Sums of squares for the gap of a 6-state chain with a matrix-product ground state

On an infinite chain with the states |0⟩, |1⟩, |2⟩, |3⟩, |4⟩, |5⟩, Ω has amplitudes ⋯A(s₁)A(s₂)⋯, where
A(0) = [[0,1,0], [0,0,1], [1,0,0]]
A(1) = [[0,0,0], [0,1,0], [0,0,0]]
A(2) = [[0,1,0], [0,0,0], [0,0,0]]
A(3) = [[0,0,0], [1,0,0], [0,0,0]]
A(4) = [[0,0,0], [2,0,0], [0,1,0]]
A(5) = [[0,0,0], [0,0,0], [1,0,0]]
In H = Σhᵢ, each h projects 2 adjacent sites on the kernel of their density matrix in Ω. Bound the bulk gap Δ.

All bounds are rounded outwards (lower ones down, upper ones up). The factor after “at least” comes from the printed bounds, and is rounded down.

The entries of A(s₁)A(s₂) give the 2-site states that occur in Ω:
(1,1): |03⟩ + 2|04⟩ + |23⟩ + 2|24⟩
(1,2): |01⟩ + |21⟩
(1,3): |00⟩ + |20⟩
(2,1): |00⟩ + |05⟩ + |13⟩ + 2|14⟩
(2,2): |04⟩ + |11⟩ + |30⟩ + |32⟩ + 2|40⟩ + 2|42⟩
(2,3): |10⟩
(3,1): |43⟩ + 2|44⟩
(3,2): |00⟩ + |02⟩ + |41⟩ + |50⟩ + |52⟩
(3,3): |40⟩
They span 9 of 36 dimensions. Products of length 2 span all 3×3 matrices and 3 sites have exactly 9 zero-energy states. So on any longer stretch those differ only by their end indices, and Ω is the infinite chain's only one. The range of h, split into the parts P that it does not mix, is the orthogonal complement, spanned by these orthogonal vectors (squared norms in brackets):
P₁: φ₁ = |12⟩ (1); φ₂ = |15⟩ (1); φ₃ = |22⟩ (1); φ₄ = |25⟩ (1); φ₅ = |31⟩ (1); φ₆ = |33⟩ (1); φ₇ = |34⟩ (1); φ₈ = |35⟩ (1); φ₉ = |45⟩ (1); φ₁₀ = |51⟩ (1); φ₁₁ = |53⟩ (1); φ₁₂ = |54⟩ (1); φ₁₃ = |55⟩ (1)
P₂: φ₁₄ = |02⟩ − |41⟩ (2); φ₁₅ = |05⟩ − |13⟩ (2); φ₁₆ = |50⟩ − |52⟩ (2); φ₁₇ = |05⟩ + |13⟩ − |14⟩ (3); φ₁₈ = |02⟩ + |41⟩ − |50⟩ − |52⟩ (4); φ₁₉ = 12|00⟩ − 3|02⟩ − 2|05⟩ − 2|13⟩ − 4|14⟩ − 12|20⟩ − 3|41⟩ − 3|50⟩ − 3|52⟩ (348)
P₃: φ₂₀ = |01⟩ − |21⟩ (2)
P₄: φ₂₁ = |03⟩ − |23⟩ (2); φ₂₂ = |11⟩ − |30⟩ (2); φ₂₃ = |03⟩ + |23⟩ − |24⟩ (3); φ₂₄ = |11⟩ + |30⟩ − |42⟩ (3); φ₂₅ = |03⟩ − 3|04⟩ + |23⟩ + 2|24⟩ + 3|32⟩ (24); φ₂₆ = 3|03⟩ − 9|04⟩ + 4|11⟩ + 3|23⟩ + 6|24⟩ + 4|30⟩ − 15|32⟩ + 8|42⟩ (456)
P₅: φ₂₇ = 2|43⟩ − |44⟩ (5)

The transfer map E(X) = ΣA(s)XA(s)ᵀ is [[0,2,0], [5,1,1], [2,1,0]] on X₁₁,X₂₂,X₃₃ and [[0,1,0], [2,0,1], [1,0,0]] on X₁₂,X₂₃,X₃₁ (likewise transposed). From (x + 1)²(x − 4)(x² + 3x + 1)(x² − x − 1)² = 0 its top eigenvalue is λ = 4, with left eigenvector L = diag(11, 8, 2) and right R = diag(1, 2, 1). The next in modulus is −2.62, so the correlation length is 2.36.

Upper bound. Superpose, with phases zˣ = e^(ikx), the states in which site x has B in place of A, where B(0) = 3e₁₂ − e₂₃, B(1) = 0, B(2) = 3e₁₂, B(3) = 0, B(4) = e₃₂, B(5) = 0 in matrix units eᵢⱼ. A term of H feels only the copies with B under it, and each φ with N ≠ 0 contributes:
φ | N = ⟨φ|BA + zAB⟩ | tr(N†LNR)/‖φ‖²
φ₁₄ | (−1+3z)e₃₂ | 20 − 12 cos k
φ₁₅ | −e₂₁ | 4
φ₁₇ | −e₂₁ | 8/3
φ₁₈ | (1−3z)e₃₂ | 10 − 6 cos k
φ₁₉ | −10e₂₁ + (−3+9z)e₃₂ | 10/3 − (18/29) cos k
φ₂₂ | −3ze₂₂ | 72
φ₂₄ | −3ze₂₂ | 48
φ₂₅ | (3+6z)e₂₂ | 30 + 24 cos k
φ₂₆ | (9+6z)e₂₂ | 78/19 + (72/19) cos k
The sum 3688/19 + (5052/551) cos k, over λ²tr(LR) = 464, is the energy per site: 0.3986 at k = π. Less their component 32/29 along Ω, copies 0,1,2,3 sites apart overlap by 1934/841, −1.40, 0.918, −0.601, and the Fourier sum of all overlaps is the squared norm per site, 302/29. So Δ ≤ 0.0383. The single mode Σₓe^(ikx)(Oₓ − ⟨O⟩)Ω with O = |4⟩⟨3| and k = π gives 0.185. Optimizing B on 1, 2 sites (45, 270 parameters, 0.2 s) gives Δ ≤ 0.0367, 0.0265 at k = π.

Lower bounds. Let εₘ be the least nonzero level of m consecutive terms with open ends. Terms more than 1 apart commute, so their products are ≥ 0, and ‖h‖ ≤ 1. Squaring the block and adding its translates, as Knabe did, then gives Δ ≥ (mεₘ − 1)/(m − 1), which no length below makes positive. More flexibly, a semidefinite program makes Σᵢⱼhᵢhⱼ/(m − |i − j|) − γΣhᵢ/m + Y⊗1 − 1⊗Y ≥ 0 on the block, where Y acts on the excited states of m − 1 terms, within each class of strings that they connect. Over all translates Y cancels and only distant products are missing, so H² ≥ γH and Δ ≥ γ.
m | largest matrix | εₘ ≥ | unknowns in Y | γ | seconds
2 | 62 | 0.0916 | 57 | fails (≈ −0.50) | 0.2
3 | 371 | 0.0771 | 3886 | fails (≈ −0.026) | 33

So Δ ≤ 0.0265, and none of these lower bounds is positive. The level ε₃ exceeds Δ by a factor of at least 2.9. A ring of 5 sites has gap 0.0715 (uncertified), but these bounds are for the infinite chain.